A Delsarte–Yudin test of the axes through the tensor product of simplices with 3 and 4 vertices as a ground state of exp(−r²) on ℝP⁵

N = 12 undirected axes in ℝ⁶ act as classical particles. Two at an angle θ have the distance r = sin θ. The energy E sums exp(−r²) over all 66 pairs, and E₀ is its minimum. The candidate is the axes through the tensor products of unit vectors to the vertices of regular simplices of 3 and 4 points.

Bounds are rounded outwards (lower ones down, upper ones up). Unlike other decimals, differences from a bound (also as percentages) use its printed value.

Inner products multiply. Changing a factor contributes −1/2 and −1/3 respectively, in 2 and 3 ways. For axes these inner products are squared.

With t = cos²θ, a pair has f(t) = exp(t − 1). The zonal polynomials of ℝP⁵ are P₁ = (6t − 1)/5, P₂ = (80t² − 48t + 3)/35, P₃ = (112t³ − 120t² + 30t − 1)/21, P₄ = (2304t⁴ − 3584t³ + 1680t² − 240t + 5)/165, P₅ = (5632t⁵ − 11520t⁴ + 8064t³ − 2240t² + 210t − 3)/143, … Decimals are calculated from unrounded values, and then rounded.
t | partners n | f | P₁ | P₂ | P₃ | P₄ | P₅
1/36 | 6 | 0.3782416 | −1/6 | 4/81 | −107/8748 | −65/24057 | 75052/8444007
1/9 | 3 | 0.4111123 | −1/15 | −109/2835 | 733/15309 | −4003/120285 | 0.014547
1/4 | 2 | 0.4723666 | 1/10 | −4/35 | 1/28 | 1/55 | −4/143
So E/N = ½ Σ n f = 2.22376. The candidate's structure factors S_k = 1 + Σ n P_k are S₁ = 0, S₂ = 20/21, S₃ = 1942/1701, S₄ = 820/891, S₅ = 8348/8019, so it's a 1-design. Any configuration's S_k are sums of squares, and for h = Σ c_k P_k,
2E/N = 12c₀ − h(1) + Σ n (f − h) + Σ_(k≥1) c_k S_k.
A bound needs h ≤ f and c₁, c₂, … ≥ 0.

Interpolating f at its own 1/36, 1/36, 1/9, 1/9, 1/4, 1/4 gives Newton coefficients 0.3782416, 0.3782416, 0.1944854, 0.06573384, 0.01704421, 0.00349207, and h = 0.4429235 + 0.4213798 P₁ + 0.1166504 P₂ + 0.01707903 P₃ + 0.00160016 P₄ + (8.866584×10⁻⁵) P₅. It proves E₀/N ≥ 2.15768, and misses the candidate by (c₂S₂ + c₃S₃ + c₄S₄ + c₅S₅)/2 ≈ 0.0661.

With S₁ = 0 the 11 partners have the mean t = 1/11, so Jensen's inequality suggests a tangent there. At t = 1/11, f = 0.4028903 and f′ = 0.4028903, so the tangent is h = 0.4334123 + 0.3357419 P₁. The slack f − h = (t − 1/11)² f⁽²⁾(ξ)/2 is nonnegative, like every derivative of f. Hence E₀/N ≥ (12c₀ − h(1))/2 ≈ (12 × 0.4334123 − 0.769154)/2, and
2.21589 ≤ E₀/N ≤ 2.22376.

These bounds differ by 0.00787, which is 3.7% of the 0.212 saved over random positions. Of the slack, 30.0% comes from t = 1/36, 1.6% from t = 1/9 and 68.4% from t = 1/4. The candidate is not a ground state: numerical descent reaches a verified E/N ≤ 2.21679, which is below the candidate's E/N by 0.00697, or 89% of the gap. So 2.21589 ≤ E₀/N ≤ 2.21679.